Heisenberg network of six spins with a mode that stretches three bonds

With Pauli matrices X, Y, Z, and no cut-off on the quanta, whose energy is the unit,
H = h + a†a + gV(a + a†), g = 0.1,
h = 0.25(X₁X₂ + Y₁Y₂ + Z₁Z₂ + X₂X₃ + Y₂Y₃ + Z₂Z₃ + X₃X₄ + Y₃Y₄ + Z₃Z₄ + X₃X₅ + Y₃Y₅ + Z₃Z₅ + X₃X₆ + Y₃Y₆ + Z₃Z₆ + X₄X₅ + Y₄Y₅ + Z₄Z₅ + X₄X₆ + Y₄Y₆ + Z₄Z₆ + X₅X₆ + Y₅Y₆ + Z₅Z₆),
V = X₁X₂ + Y₁Y₂ + Z₁Z₂ + X₃X₆ + Y₃Y₆ + Z₃Z₆ + X₄X₅ + Y₄Y₅ + Z₄Z₅.
Enclose the lowest energy E.

Bounds are rounded outwards (lower ones down, upper ones up). Gaps come from the printed numbers.

h has the lowest level −2.366. With |A|² = A†A, dropping |a + gV|² leaves h − 0.01V² ≥ −3.139, where
V² = 9 − 2(X₁X₂ + Y₁Y₂ + Z₁Z₂ + X₃X₆ + Y₃Y₆ + Z₃Z₆ + X₄X₅ + Y₄Y₅ + Z₄Z₅) + 2(X₁X₂X₃X₆ + X₁X₂Y₃Y₆ + X₁X₂Z₃Z₆ + Y₁Y₂X₃X₆ + Y₁Y₂Y₃Y₆ + Y₁Y₂Z₃Z₆ + Z₁Z₂X₃X₆ + Z₁Z₂Y₃Y₆ + Z₁Z₂Z₃Z₆ + X₁X₂X₄X₅ + X₁X₂Y₄Y₅ + X₁X₂Z₄Z₅ + Y₁Y₂X₄X₅ + Y₁Y₂Y₄Y₅ + Y₁Y₂Z₄Z₅ + Z₁Z₂X₄X₅ + Z₁Z₂Y₄Y₅ + Z₁Z₂Z₄Z₅ + X₃X₄X₅X₆ + X₃Y₄Y₅X₆ + X₃Z₄Z₅X₆ + Y₃X₄X₅Y₆ + Y₃Y₄Y₅Y₆ + Y₃Z₄Z₅Y₆ + Z₃X₄X₅Z₆ + Z₃Y₄Y₅Z₆ + Z₃Z₄Z₅Z₆).
The bound ignores the commutators
C = [h, V] = 0.5i(X₁Y₂Z₃ − X₁Z₂Y₃ − Y₁X₂Z₃ + Y₁Z₂X₃ + Z₁X₂Y₃ − Z₁Y₂X₃ − X₂Y₃Z₆ + X₂Z₃Y₆ + Y₂X₃Z₆ − Y₂Z₃X₆ − Z₂X₃Y₆ + Z₂Y₃X₆),
D = [V, C] = 2(X₁X₃ + Y₁Y₃ + Z₁Z₃ + X₂X₆ + Y₂Y₆ + Z₂Z₆) − 4(X₂X₃ + Y₂Y₃ + Z₂Z₃) − 2(X₁Y₂X₃Y₆ − X₁Y₂Y₃X₆ + X₁Z₂X₃Z₆ − X₁Z₂Z₃X₆ − Y₁X₂X₃Y₆ + Y₁X₂Y₃X₆ + Y₁Z₂Y₃Z₆ − Y₁Z₂Z₃Y₆ − Z₁X₂X₃Z₆ + Z₁X₂Z₃X₆ − Z₁Y₂Y₃Z₆ + Z₁Y₂Z₃Y₆),
C†C = 3 − 0.5(X₁X₂ + Y₁Y₂ + Z₁Z₂ + X₁X₃ + Y₁Y₃ + Z₁Z₃ + X₂X₆ + Y₂Y₆ + Z₂Z₆ + X₃X₆ + Y₃Y₆ + Z₃Z₆) − X₁X₆ − Y₁Y₆ − Z₁Z₆ − X₂X₃ − Y₂Y₃ − Z₂Z₃ + X₁X₂X₃X₆ + Y₁Y₂Y₃Y₆ + Z₁Z₂Z₃Z₆ + 0.5(X₁X₂Y₃Y₆ + X₁X₂Z₃Z₆ + X₁Y₂X₃Y₆ + X₁Z₂X₃Z₆ + Y₁X₂Y₃X₆ + Y₁Y₂X₃X₆ + Y₁Y₂Z₃Z₆ + Y₁Z₂Y₃Z₆ + Z₁X₂Z₃X₆ + Z₁Y₂Z₃Y₆ + Z₁Z₂X₃X₆ + Z₁Z₂Y₃Y₆).

Eigenstates have ⟨[H, Va]⟩ = ⟨(C − V)a − gV²⟩ = 0. Adding cg times this and its adjoint turns the square into |a + g(1 − c)V − gcC|², and leaves h − g²[(1 + c²)V² − c(1 − c)D + c²C†C]. Its lowest level, a lower bound on E for any c, is at least −3.138 at c = 0.02, −3.137 at 0.03, −3.137 at 0.05, −3.140 at 0.1 and −3.148 at 0.15 (near the best of eleven values tried, 30 ms in all). For c = 0.05 the operator is
h − 0.010025V² + 0.000475D − 0.000025C†C.

The adiabatic bound works with the coordinate q = (a + a†)/2 instead. The zero-point energy of an oscillator of frequency κ gives a†a ≥ (1 − κ²)q² − (1 − κ)/2, and what is left can be minimized at each q. The lowest level of h + 0.2qV is concave in q, so it lies above its chords, and its slope is at most 1.8 in size. At q = −1.2, −1, …, 1.2 it is at least −2.206, −2.225, −2.248, −2.275, −2.304, −2.334, −2.367, −2.708, −3.055, −3.404, −3.756, −4.11, −4.464. With κ = 0.25 the worst piece is −2.34 − 1.77q + 0.9375q² − 0.375, at q ≈ 0.944, so E ≥ −3.551. A finer and wider grid gives −3.550 at κ = 0.25, and a coherent state at q = 0.9 gives E ≤ −3.122.

Ritz gives −2.863 with 1 quantum, −3.043 with 2, −3.1217 with 4 and −3.1263449 with 8. From below, E ≥ x if every 64×64 pivot Fₙ = h + n − x − (n + 1)g²VFₙ₊₁⁻¹V is positive, where a completed square shows Fₙ ≥ n/2 for large n. With that and Ritz at 17 quanta, E is in [−3.1263462, −3.1263461] (0.1 s). Relative to the shift from h's level (≈ 0.760) the gaps are 1.7% (square), 1.4% (commutator) and 56% (adiabatic).

uncertified means | h | V² | D | C†C
lowest level at c = 0 | −2.35 | 78.43 | 9.77 | 12.00
at c = 0.05 | −2.35 | 78.58 | 9.50 | 12.00
Ritz state, with ⟨a†a⟩ ≈ 0.78 | −2.34 | 79.07 | 8.31 | 12.00

As g varies, with the lower bounds on the left:
g | square | commutator (c) | adiabatic (κ) | E | coherent state
0.025 | −2.414 | −2.414 (0.05) | −2.593 (0.8) | [−2.412, −2.411] | −2.411
0.05 | −2.557 | −2.556 (0.05) | −2.855 (0.6) | [−2.552, −2.551] | −2.548
0.075 | −2.798 | −2.796 (0.05) | −3.167 (0.4) | [−2.789, −2.788] | −2.784
0.1 | −3.139 | −3.137 (0.05) | −3.550 (0.25) | [−3.127, −3.126] | −3.122
0.15 | −4.129 | −4.126 (0.03) | −4.579 (0.15) | [−4.115, −4.114] | −4.111
0.2 | −5.530 | −5.528 (0.02) | −5.999 (0.1) | [−5.517, −5.516] | −5.515